Necessary and sufficient conditions for the well e^(−3r) (1 − 3e^(−r))² to bind

In the continuum in three dimensions, H = −∇² − g v(r) (ħ = 1, mass ½), with v(r) = e^(−3r) (1 − 3e^(−r))². For angular momenta ℓ = 0, 1, 3, 4, 5, 7 and 8, bound the coupling at which the first bound state appears.

Bounds and their coefficients are rounded outwards (lower bounds down, sufficient couplings up). The table of lower bounds and the errors come from the printed numbers.

With t = ln r and λ = ℓ + ½, a sector binds exactly when some w(t), which stands for √r times the radial function, has ∫(w′² + λ²w²) dt < g∫q w² dt, where q = r²v. Hölder's inequality and the sharp Sobolev inequality on the line then require g^p I(p) ≥ C(2λ)^(2p−1), with I(p) = ∫q^p dt and C = p^p Γ(p)²/((p − 1)^(p−1) Γ(2p)) (Glaser–Martin–Grosse–Thirring). p = 1 is Bargmann's condition.

I(1) = ∫ [r e^(−3r) − 6r e^(−4r) + 9r e^(−5r)] dr = 1/9 − 3/8 + 9/25 = 173/1800 ≈ 0.0961111, so g ≥ 3600λ/173
I(2) = ∫ [r³e^(−6r) − 12r³e^(−7r) + 54r³e^(−8r) − 108r³e^(−9r) + 81r³e^(−10r)] dr = 1/216 − 72/2401 + 81/1024 − 8/81 + 243/5000 ≈ 0.00357825, so g ≥ 38.606λ^(3/2)
I(3) = ∫ [r⁵e^(−9r) − 18r⁵e^(−10r) + 135r⁵e^(−11r) − 540r⁵e^(−12r) + 1215r⁵e^(−13r) − 1458r⁵e^(−14r) + 729r⁵e^(−15r)] dr = 40/177147 − 27/12500 + 16200/1771561 − 25/1152 + 145800/4826809 − 10935/470596 + 24/3125 ≈ 0.000158690, so g ≥ 35.666λ^(5/3)
I(4) = ∫ [r⁷e^(−12r) − 24r⁷e^(−13r) + 252r⁷e^(−14r) − 1512r⁷e^(−15r) + 5670r⁷e^(−16r) − 13608r⁷e^(−17r) + 20412r⁷e^(−18r) − 17496r⁷e^(−19r) + 6561r⁷e^(−20r)] dr ≈ 7.49491×10⁻⁶, so g ≥ 32.794λ^(7/4)
I(6) ≈ 1.82515×10⁻⁸, so g ≥ 29.076λ^(11/6)
p → ∞ is Hardy's bound. q peaks at r ≈ 0.301, where dq/dr = −r(3r − 2)e^(−3r) + 12r(2r − 1)e^(−4r) − 9r(5r − 2)e^(−5r) vanishes, and q ≤ 0.054683 gives g ≥ 18.287λ².

The resulting lower bounds on g are:
ℓ | p = 1 | 2 | 3 | 4 | 6 | ∞
0 | 10.4 | 13.6 | 11.2 | 9.74 | 8.15 | 4.57
1 | 31.2 | 70.9 | 70.1 | 66.6 | 61.1 | 41.1
3 | 72.8 | 252 | 287.7 | 293.70 | 289.0 | 224
4 | 93.6 | 368 | 437 | 455.9 | 458.2 | 370
5 | 114 | 497 | 611 | 647 | 662.01 | 553
7 | 156 | 792 | 1024 | 1114 | 1168.9 | 1028
8 | 176 | 956 | 1262 | 1387 | 1470 | 1321

Martin's s-wave condition is g² ∫v dr ∫r²v dr ≥ 1. Here ∫v dr = 1/3 − 3/2 + 9/5 = 19/30 ≈ 0.633333 and ∫r²v dr = 2/27 − 3/16 + 18/125 = 1651/54000 ≈ 0.0305741, so g ≥ 7.1.

Any trial w gives a sufficient coupling, the left side's integral over the right's. Calogero's has a kink at r = R, and the Sobolev optimizers are smooth.
ℓ = 0: √min(r/R, R/r) with R = 0.26 gives 1/0.057947, or 17.3. √sech(ln(r/0.25)) gives (3π/8)/0.0784144, or 15.024.
ℓ = 1: min(r/R, R/r)^(3/2) with R = 0.28 gives 3/0.030611, or 98.1. sech(3 ln(r/0.27)/2) gives 4/0.0551700, or 72.51.
ℓ = 3: min(r/R, R/r)^(7/2) with R = 0.3 gives 7/0.014968, or 468. sech³(7 ln(r/0.28)/6) gives (64/5)/0.0434145, or 294.84.
ℓ = 4: min(r/R, R/r)^(9/2) with R = 0.3 gives 9/0.011831, or 761. sech⁵(9 ln(r/0.28)/10) gives (1536/77)/0.0431427, or 462.4.
ℓ = 5: min(r/R, R/r)^(11/2) with R = 0.3 gives 11/0.0097634, or 1127. sech⁵(11 ln(r/0.29)/10) gives (512/21)/0.0367544, or 663.35.
ℓ = 7: min(r/R, R/r)^(15/2) with R = 0.3 gives 15/0.0072192, or 2078. sech⁸(15 ln(r/0.29)/16) gives (98304/2431)/0.0342837, or 1179.6.
ℓ = 8: min(r/R, R/r)^(17/2) with R = 0.3 gives 17/0.0063837, or 2664. sech⁸(17 ln(r/0.29)/16) gives (32768/715)/0.0307572, or 1490.04.

A validated node count gives the true thresholds, and relative errors are measured from the middle of its interval. The table has them for the better upper bound and for the best finite p above. Its last columns share out the latter's loss, unless that is negligible, between the two inequalities, in the true state (uncertified).
ℓ | between | upper bound's error | p | its error | Hölder's share | Sobolev's
0 | 14.9903 and 14.9904 | 0.22% | 2 | 9.3% | 70% | 30%
1 | 72.004 and 72.005 | 0.70% | 2 | 1.5% | 69% | 31%
3 | 294.526 and 294.527 | 0.11% | 4 | 0.28% | 73% | 27%
4 | 460.43 and 460.44 | 0.43% | 6 | 0.49% | 57% | 43%
5 | 662.874 and 662.875 | 0.072% | 6 | 0.13% | 70% | 30%
7 | 1177.40 and 1177.41 | 0.19% | 6 | 0.72% | 56% | 44%
8 | 1489.518 and 1489.519 | 0.035% | 6 | 1.3% | 54% | 46%